Stretching zero-point energy of 1,1-dichloro-1,2-difluoroethane

Consider the 7 bonds of 1,1-dichloro-1,2-difluoroethane (SMILES FCC(F)(Cl)Cl), with the dihedral F–C–C–F near 60°, leaving out all other motion: 1 is C–Cl (1.787 Å, a = 1.72 Å⁻¹); 2 is C–C (1.527 Å, a = 1.82 Å⁻¹); 3 is C–F (1.366 Å, a = 2.02 Å⁻¹); 4 is C–F (1.344 Å, a = 2.12 Å⁻¹); 5 is C–Cl (1.798 Å, a = 1.72 Å⁻¹); 6 is C–H (1.101 Å, a = 1.93 Å⁻¹); 7 is C–H (1.103 Å, a = 1.94 Å⁻¹). With Δrᵢ a bond's extension and aᵢ its Morse parameter, let xᵢ = aᵢΔrᵢ ∈ ℝ, pᵢ = −i∂/∂xᵢ and yᵢ = 1 − exp(−xᵢ). Wilson's kinetic matrix and B3LYP/def2-SVP force constants, rounded and without couplings under 0.4%, give symmetric matrices g and f. In cm⁻¹, H = p·gp + y·fy, with

p·gp = 5.58(p₁² + p₅²) + 9.31p₂² + 9.35p₃² + 10.3p₄² + 67.5p₆² + 68.2p₇² − 3.2(p₁p₂ + p₂p₆) − 3.3(p₁p₄ + p₄p₅) − 2.9p₁p₅ − 3.6(p₂p₃ + p₆p₇) − 3.7(p₂p₄ + p₃p₇) − 2.7p₂p₅ − 3p₂p₇ − 3.8p₃p₆,
y·fy = 26500y₁² + 33200y₂² + 38400y₃² + 34500y₄² + 25300y₅² + 36000y₆² + 35100y₇² + 3600y₁y₂ + 570y₁y₃ + 8500y₁y₄ + 7400y₁y₅ + 5100y₂y₃ + 4300y₂y₄ + 3300y₂y₅ + 300y₂y₆ + 590y₂y₇ + 770y₃y₄ + 610y₃y₅ + 2800(y₃y₆ + y₃y₇) + 8400y₄y₅ + 370y₆y₇.

Bound its lowest eigenvalue E. All claims are about this model, not about experiment.

Bounds, including any figure marked "at least", are rounded outwards (lower ones down, upper ones up); within lower bounds, ε and d·η/2 are rounded up, and the bonds' energies down. The percentages below come from the printed numbers.

Uncoupled, each bond would be a Morse oscillator with energy √(gᵢᵢfᵢᵢ) − gᵢᵢ/4, in all 383.144 + 553.633 + 596.862 + 593.537 + 374.336 + 1541.971 + 1530.147 = 5573.630. Since |2gᵢⱼpᵢpⱼ| ≤ ε(gᵢᵢpᵢ² + gⱼⱼpⱼ²) for ε = |gᵢⱼ|/√(gᵢᵢgⱼⱼ), and likewise for f, paying for the cross terms leaves the shares (0.3, 0.084, 0.657, 0.375, 0.334, 0.833, 0.839) of the gᵢᵢ and (0.646, 0.732, 0.821, 0.641, 0.647, 0.951, 0.946) of the fᵢᵢ. So E ≥ 168.86 + 137.66 + 438.53 + 291.29 + 174.19 + 1373.38 + 1364.08 = 3947.99, and with one quantum in bond 2 the next level is at least 4222.15.

Completing a square with any vector field F(x) gives p·gp ≥ div F − F·g⁻¹F. Take F = N(y − η) for a matrix N with diagonal d, so that div F = Σdᵢ(1 − yᵢ), and put η = f⁻¹d/2. What remains is a quadratic form, and

E ≥ tr N − d·η/2 whenever f − Nᵀg⁻¹N ⪰ 0.

For N = diag(226.9, 291.4, 491.7, 415.8, 228.3, 1466.1, 1460.7) that matrix has the pivots 13700, 19900, 10400, 10400, 10200, 2330, 2.78, and E ≥ 4580.9 − 32.98. The choice N = √(gf) makes the matrix vanish. Its trace is half the sum of the harmonic frequencies 564.2, 789.4, 1035.8, 1176.1, 1248.9, 3067.5, 3140.8, which before their rounding is at least 5511.34. It has d = (356.90, 533.64, 589.90, 577.84, 349.58, 1557.54, 1545.93) and η = (0.00450, 0.00641, 0.00555, 0.00679, 0.00464, 0.0213, 0.0216), whose unrounded values give d·η/2 ≤ 40.22.

From above, take the product of exp(−bᵢ(1 − mᵢ)xᵢ + bᵢyᵢ), with b = (68.91, 59.72, 64.09, 57.87, 67.34, 23.09, 22.69) and means ⟨y⟩ = m = (0.00492, 0.00668, 0.00565, 0.00694, 0.00505, 0.0213, 0.0216). Its energy is 2767.98 (kinetic) + 2767.96 (variances) + 40.79 (m·fm). Ritz's method multiplies it by polynomials in y. Each distance below is to the best opposite bound, 5471.12 or 5471.51, relative to the anharmonic correction 40.22.

method | bound | distance | time
N diagonal | ≥ 4547.92 | 2300% | 30 ms
N on bonds that meet (31 entries) | ≥ 5464.1 | 18% | 50 ms
N full (49 entries) | ≥ 5471.12 | 0.97% | 20 ms
degree 0 (1 function) | ≤ 5576.8 | 263% | 50 ms
degree 2 (36 functions) | ≤ 5484.4 | 33% | 50 ms
degree 4 (330 functions) | ≤ 5473.3 | 5.4% | 80 ms
degree 6 (1716 functions) | ≤ 5471.75 | 1.6% | 100 ms
degree 8 (6435 functions) | ≤ 5471.51 | 0.97% | 400 ms

Temple's inequality cannot start, since 4222.15 is 1250 below the trial energy. So 5471.12 ≤ E ≤ 5471.51 for 1,1-dichloro-1,2-difluoroethane, and the uncoupled value is too high by at least 100.

Forcing some entries of N to zero, and maximizing its trace again, shows what the 5 kinds of pair with the largest |NᵢⱼNⱼᵢ| are worth; the loss is the fall in the lower bound. Couplings are relative to the geometric mean of the diagonal, and the correlation of the y's is the Ritz state's.

pairs | bonds | in g | in f | correlation | loss
(1,2) | C–Cl, C–C | −0.222 | 0.061 | −0.145 | 92
(2,4) | C–C, C–F | −0.189 | 0.064 | −0.122 | 83
(2,5) | C–C, C–Cl | −0.187 | 0.057 | −0.125 | 78
(1,5) | C–Cl, C–Cl | −0.260 | 0.143 | −0.211 | 72
(2,3) | C–C, C–F | −0.193 | 0.071 | −0.135 | 64

For other masses, recalculate the full N, and the Ritz value at degree 8 with b and m adapted to the new g. A deuteron on bond 6 makes g₆₆ = 36.37 and 5061.73 ≤ E ≤ 5062.13. A deuteron on bond 7 makes g₇₇ = 36.75 and 5065.10 ≤ E ≤ 5065.50. In this model deuterium therefore prefers bond 6 (C–H), by at least 2.9 cm⁻¹.

Gaps and ratios use the printed bounds unless stated. Intermediate decimals and uncertified values are each rounded from full precision. The final lower bound is that of the full N, kept to eight decimals.